Ising model on the Lieb lattice, with J₁, J₂, J₃′, J₃″ and J₄

The infinite Lieb lattice consists of the integer points (x, y) with no odd coordinate (type A) or one (type B), with metric R² = x² + y². Each site has a spin σ = ±1, and H = Σ J σᵢσⱼ, counting each pair once, with couplings labelled by symmetry class.

class | R² | example | pairs per site
1 | 1 | (0,0) to (1,0), A–B | 4/3
2 | 2 | (1,0) to (0,1), B–B | 4/3
3′ | 4 | (−1,0) to (1,0), B–B, a site at its midpoint | 2/3
3″ | 4 | (0,1) to (2,1), B–B, no site at its midpoint | 2/3
4 | 5 | (0,0) to (2,1), A–B | 8/3

Bound the ground-state energy per site, E₀, for (J₁, J₂, J₃′, J₃″, J₄) = (3, 1, 1, −1, −1), (8, 4, −2, −1, −1), (6, −1, 1, 1, −1), (−6, 3, 2, −1, 1) and (3, 1, −1, 1, −1).

With spatial averages C = ⟨σᵢσⱼ⟩, the energy per site is E = (4/3)J₁C₁ + (4/3)J₂C₂ + (2/3)J₃′C₃′ + (2/3)J₃″C₃″ + (8/3)J₄C₄. An inequality that holds in every state of a small cluster can be averaged over all the cluster's symmetry images. That makes it a linear constraint on these moments in any configuration, periodic or not. Below, a, b, c, … are the values on a cluster's sites, in order, and brackets give the classes of their pairs. Each step adds a constraint that the last optimum violates, and minimizes E again. The steps were picked from a wider search, with the final certificate known.

For (3, 1, 1, −1, −1), E = 4C₁ + (4/3)C₂ + (2/3)C₃′ − (2/3)C₃″ − (8/3)C₄. Term by term, E ≥ −28/3 at the moments (C₁, C₂, C₃′, C₃″, C₄) = (−1, −1, −1, 1, 1).
On the triangle a (0,0), b (2,1), c (1,2) [bc in class 2; ab, ac in 4], ⟨(b+c−a)²⟩ = 3 + 2C₂ − 4C₄ ≥ 1, as the sum is odd, so L₁ = 1 + C₂ − 2C₄ ≥ 0. It was −2 at the last optimum; now linear programming gives E ≥ −20/3 at (−1, −1, −1, 1, 0).
On the right triangle a (0,0), b (0,1), c (2,1) [ab in 1; bc in 3″; ac in 4], (a+b−c)² ≥ 1 gives L₂ = 1 + C₁ − C₃″ − C₄ ≥ 0. It was −1; now E ≥ −6 at (−1, −1, −1, 0, 0).
On (0,0), (1,0), (0,1) [ab, ac in 1; bc in 2], (a+b+c)² ≥ 1 gives L₃ = 1 + 2C₁ + C₂ ≥ 0. It was −2; now E ≥ −16/3 at (−1, 1, −1, −1, 1).
On (−1,0), (1,0), (0,2) [ab in 3′; ac, bc in 4], (a+b−c)² ≥ 1 gives L₄ = 1 + C₃′ − 2C₄ ≥ 0. It was −2; now E ≥ −4 at (−1, 1, 1, −1, 1).
On (0,0), (1,0), (2,1) [ab in 1; bc in 2; ac in 4], (a+b−c)² ≥ 1 gives L₅ = 1 + C₁ − C₂ − C₄ ≥ 0. It was −2; now E ≥ −10/3 at (−1/2, 0, 0, 0, 1/2).
The certificate is E + 10/3 = (1/6)L₁ + (2/3)L₂ + (3/2)L₃ + (2/3)L₄ + (1/3)L₅, in which no term is negative. From above, a search of periodic cells suggests σ = −1 only where 2x + y ≡ 0, 3 mod 4 (6-site cell). Per cell 6 of 8, 4 of 8, 2 of 4, 2 of 4 and 4 of 16 pairs are antiparallel, which matches the optimum, so E₀ = −10/3.
Relative to the ordering energy (a uniformly random configuration’s energy minus this one’s), 10/3, the gap went 180%, 100%, 80%, 60%, 20%, 0, and dropping one constraint reopens it to 6.7% (L₁), 20% (L₂), 80% (L₃), 20% (L₄) or 20% (L₅). For general couplings the multipliers are (2J₂ + J₃″ − J₁ − 3J₃′ − 6J₄)/6 on L₁, −2J₃″/3 on L₂, (3J₁ + 2J₂ + J₃′ + J₃″ + 2J₄)/6 on L₃, 2J₃′/3 on L₄ and (J₁ − 2J₂ − J₃′ + J₃″ − 2J₄)/3 on L₅. Varying J₃″ alone, the proof holds for −2 ≤ J₃″ ≤ 0. Above 0 the structure is beaten by σ = −1 only at (0,0), (1,0), (2,1), (0,2), (3,2), (2,3), with periods (4,0), (0,4) (12-site 2×2 cell), with moments (−1/2, 0, 0, −1, 1/2).

For (8, 4, −2, −1, −1), E = (32/3)C₁ + (16/3)C₂ − (4/3)C₃′ − (2/3)C₃″ − (8/3)C₄. With L₁ to L₅, E ≥ −8 at (−1/2, 0, 1, 0, 1/2).
The certificate is E + 8 = (5/6)L₁ + (2/3)L₂ + (29/6)L₃ + (1/3)L₅ + (4/3)(1 − C₃′). Take σ = −1 only where 2x + y ≡ 0 mod 4 (6-site cell). Per cell 6 of 8, 4 of 8, 0 of 4, 2 of 4 and 4 of 16 pairs are antiparallel, which matches the optimum, so E₀ = −8.
Relative to the ordering energy, 8, dropping one constraint reopens the gap to 17% (L₁), 8.3% (L₂), 117% (L₃) or 8.3% (L₅). The simpler choice of σ = +1 only where x ≡ 1 mod 2 (3-site cell) has moments (0, −1, 1, 1, 0), so the certificate's nonzero term is L₅ = 2, and it lies (1/3)·2 = 2/3 above the lower bound.

For (6, −1, 1, 1, −1), E = 8C₁ − (4/3)C₂ + (2/3)C₃′ + (2/3)C₃″ − (8/3)C₄. With L₁ to L₅, E ≥ −8 at (−1, 1, −1, −1, −1).
On the sites of L₂, (a+b+c)² ≥ 1 gives L₆ = 1 + C₁ + C₃″ + C₄ ≥ 0. It was −2; now E ≥ −20/3 at (−1, 1, −1, 1, −1).
On (−1,0), (0,0), (1,0) [ab, bc in 1; ac in 3′], (a+b+c)² ≥ 1 gives L₇ = 1 + 2C₁ + C₃′ ≥ 0. It was −2; now E ≥ −6 at (−1/2, 0, 0, −1, 1/2).
The certificate is E + 6 = (5/3)L₃ + 3L₅ + (1/3)L₆ + (2/3)L₇ + (1/3)(1 + C₃″). Take σ = −1 only at (0,0), (1,0), (2,1), (0,2), (3,2), (2,3), with periods (4,0), (0,4) (12-site 2×2 cell). Per cell 12 of 16, 8 of 16, 4 of 8, 8 of 8 and 8 of 32 pairs are antiparallel, which matches the optimum, so E₀ = −6.
Relative to the ordering energy, 6, the gap went 33%, 11%, 0, and dropping one constraint reopens it to 33% (L₃), 100% (L₅), 11% (L₆) or 11% (L₇). As C₂ = (1/2)L₃ − (1/2)L₅ − (1/2)L₆ + (1/2)(1 + C₃″), any configuration within ε of E₀ has −(3/2)ε ≤ C₂ ≤ (3/2)ε.

For (−6, 3, 2, −1, 1), E = −8C₁ + 4C₂ + (4/3)C₃′ − (2/3)C₃″ + (8/3)C₄. With L₁ to L₇, E ≥ −50/3 at (1, −1, −1, 1, −1).
On the sites of L₃, (b+c−a)² ≥ 1 gives L₈ = 1 − 2C₁ + C₂ ≥ 0. It was −2; now E ≥ −26/3 at (1, 1, −1, 1, −1).
On the sites of L₄, (a+b+c)² ≥ 1 gives L₉ = 1 + C₃′ + 2C₄ ≥ 0. It was −2; now E ≥ −6 at (1, 1, −1, 1, 0).
On the sites of L₂, (a−b+c)² ≥ 1 gives L₁₀ = 1 − C₁ − C₃″ + C₄ ≥ 0. It was −1, but (0, −1, −1, 1, 0) still reaches −6.
On (−1,0), (1,0), (0,1) [ac, bc in 2; ab in 3′], (a+b+c)² ≥ 1 gives L₁₁ = 1 + 2C₂ + C₃′ ≥ 0. It was −2; now E ≥ −17/3 at (1/2, 0, −1, 1/2, 0).
On the sites of L₇, (a−b+c)² ≥ 1 gives L₁₂ = 1 − 2C₁ + C₃′ ≥ 0. It was −1; now E ≥ −50/9 at (1/3, −1/3, −1/3, 1/3, −1/3).
On the centred square a (0,−1), b (−1,0), c (0,0), d (1,0), e (0,1) [ac, bc, cd, ce in 1; ab, ad, be, de in 2; ae, bd in 3′], ⟨(a+b−c+d+e)²⟩ = 5 − 8C₁ + 8C₂ + 4C₃′ ≥ 1, so L₁₃ = 1 − 2C₁ + 2C₂ + C₃′ ≥ 0. It was −2/3; now E ≥ −16/3 at (1/2, 0, 0, 0, −1/2).
The certificate is E + 16/3 = (10/3)L₈ + L₉ + (2/3)L₁₀ + (1/3)L₁₃. Take σ = −1 only where y ≡ 0, 3 mod 4 (6-site cell). Per cell 2 of 8, 4 of 8, 2 of 4, 2 of 4 and 12 of 16 pairs are antiparallel, which matches the optimum, so E₀ = −16/3.
Relative to the ordering energy, 16/3, the gap went 213%, 63%, 13%, 13%, 6.3%, 4.2%, 0, and dropping one constraint reopens it to 63% (L₈), 19% (L₉), 13% (L₁₀) or 4.2% (L₁₃). For general couplings the multipliers are (2J₃″ + 4J₄ − 2J₁ − 2J₃′)/3 on L₈, (J₃″ + 4J₄)/3 on L₉, −2J₃″/3 on L₁₀, (J₃′ − J₁ − 2J₂ − 2J₄)/3 on L₁₂ and (J₁ + 2J₂ + J₃′ − J₃″ − 2J₄)/3 on L₁₃. Varying J₃′ alone, the proof holds for 2 ≤ J₃′ ≤ 7. Above 7 the structure is beaten by σ = −1 only at (0,0), (3,0), (0,1), (2,1), (3,2), with periods (4,0), (0,4) (12-site 2×2 cell), with moments (0, 0, −1, 1, 0).

For (3, 1, −1, 1, −1), E = 4C₁ + (4/3)C₂ − (2/3)C₃′ + (2/3)C₃″ − (8/3)C₄. With L₁ to L₁₃, E ≥ −14/3 at (−1/2, 0, 1, −1, 1/2).
The certificate is E + 14/3 = (5/6)L₁ + (3/2)L₃ + L₅ + (2/3)(1 − C₃′) + (2/3)(1 + C₃″). Take σ = −1 only at (0,0), (2,0), (0,1), (1,2), (3,2), (0,3), with periods (4,0), (0,4) (12-site 2×2 cell). Per cell 12 of 16, 8 of 16, 0 of 8, 8 of 8 and 8 of 32 pairs are antiparallel, which matches the optimum, so E₀ = −14/3.
Relative to the ordering energy, 14/3, dropping one constraint reopens the gap to 24% (L₁), 33% (L₃) or 43% (L₅). In this structure (2,2) and (0,0) and their periodic copies can each change at no cost, and no two share a term, so the residual entropy is at least (1/6) ln 2 per site.

The searches whose results were kept took under 0.01 s, with candidate clusters and inequalities already listed.